The second S level of three bosons on a centre of charge 8, from its neighbours in Z

Three identical spinless bosons of unit mass and charge −1 move around a fixed charge Z = 8. In the continuum and in atomic units, H = Σᵢ(pᵢ²/2 − 8/rᵢ) + Σᵢ<ⱼ 1/rᵢⱼ. The sector S has L = 0 and even parity, with multiplets at E₁ ≤ E₂ ≤ …. Separate calculations give lower bounds on Y = E₁ + E₂ for two other values of the attracting charge Z, and for each two orthonormal trial states whose sums have kinetic energy at most T, ⟨Σ1/rᵢ⟩ at least A and repulsion at most B:
Z | Y ≥ | T | A | B
6 | −78.11180 | 78.11161 | 28.53815 | 15.00570
10 | −234.26163 | 234.26123 | 49.53696 | 26.84720
For Z = 8 it's also known that −81.81934 ≤ E₁ ≤ −81.79289.
What do these prove about E₂ at Z = 8, with no new integrals?

Bounds are rounded outwards (lower ones down, upper ones up), with square roots rounded up and Y/Z² down. Gaps come from the printed bounds.

E₂ isn't a minimum over states, but by Ky Fan's principle Y is a minimum over orthonormal pairs (in one component of each multiplet), so each row gives an upper bound T − 8A + B. Shrinking all lengths by s makes that s²T − s(8A − B), whose least value is −(8A − B)²/(4T).
From Z = 6: 8A − B = 213.29950, so Y ≤ −135.18789 as it stands, and Y ≤ −145.61432 at s ≈ 1.3654.
From Z = 10: 8A − B = 369.44848, so Y ≤ −135.18725 as it stands, and Y ≤ −145.66236 at s ≈ 0.7885.

Without repulsion the sector begins with 1s³ at −96; 1s²2s at −72, so Y ≥ −(21/8)Z² ≥ −168. Gaps below are measured from −145.66236, relative to the 22.33764 between these two.

1. In lengths 1/Z, H/Z² has a unit attracting charge and a positive repulsion of strength 1/Z. So Y/Z² can only rise as Z falls, and Y ≥ (4/5)² × (−234.26163) ≥ −149.92745, a gap of 19%.
2. A minimum of linear functions of Z is concave, and lies above its chords. As 8 = (1/2)·6 + (1/2)·10, Y ≥ (1/2)(−78.11180) + (1/2)(−234.26163) ≥ −156.18672, a gap of 47%. Even −(21/8)Z² alone would lose (21/8) × 2 × 2 = 10.5 to this chord, against the 10.5 lost here.
3. Likewise Y/Z² is concave in 1/Z. As 1/8 = (3/8)/6 + (5/8)/10, Y ≥ 64[(3/8)(−2.16977223) + (5/8)(−2.34261630)] ≥ −145.77919, a gap of 0.52%.
4. By the dilation above, √(−Y) is a maximum of the linear functions (ZA − B)/(2√T), so it's convex in Z. Then √(−Y) ≤ (1/2) × 8.8380881 + (1/2) × 15.3056078, and Y ≥ −145.72952, a gap of 0.30%.
5. Its slope never exceeds the limit √(21/8), so Z = 6 alone gives √(−Y) ≤ 8.8380881 + 2 × 1.6201852, and Y ≥ −145.88916, a gap of 1.0%.

Thus −145.72952 ≤ Y ≤ −145.66236, by step 4. Subtracting the opposite bounds on E₁ gives −63.93663 ≤ E₂ ≤ −63.84302, and E₂ − E₁ ≥ 17.85626. Uncertified, an interpolation of separate variational energies at Z = 4, 6, 10 and 18 gives Y ≈ −145.68698, and step 4 with those energies as inputs gives −145.72923. So of the gap of 0.06716, about 0.02462 is in the borrowed trial states, 0.04225 in the chord and 0.00029 in the given lower bounds.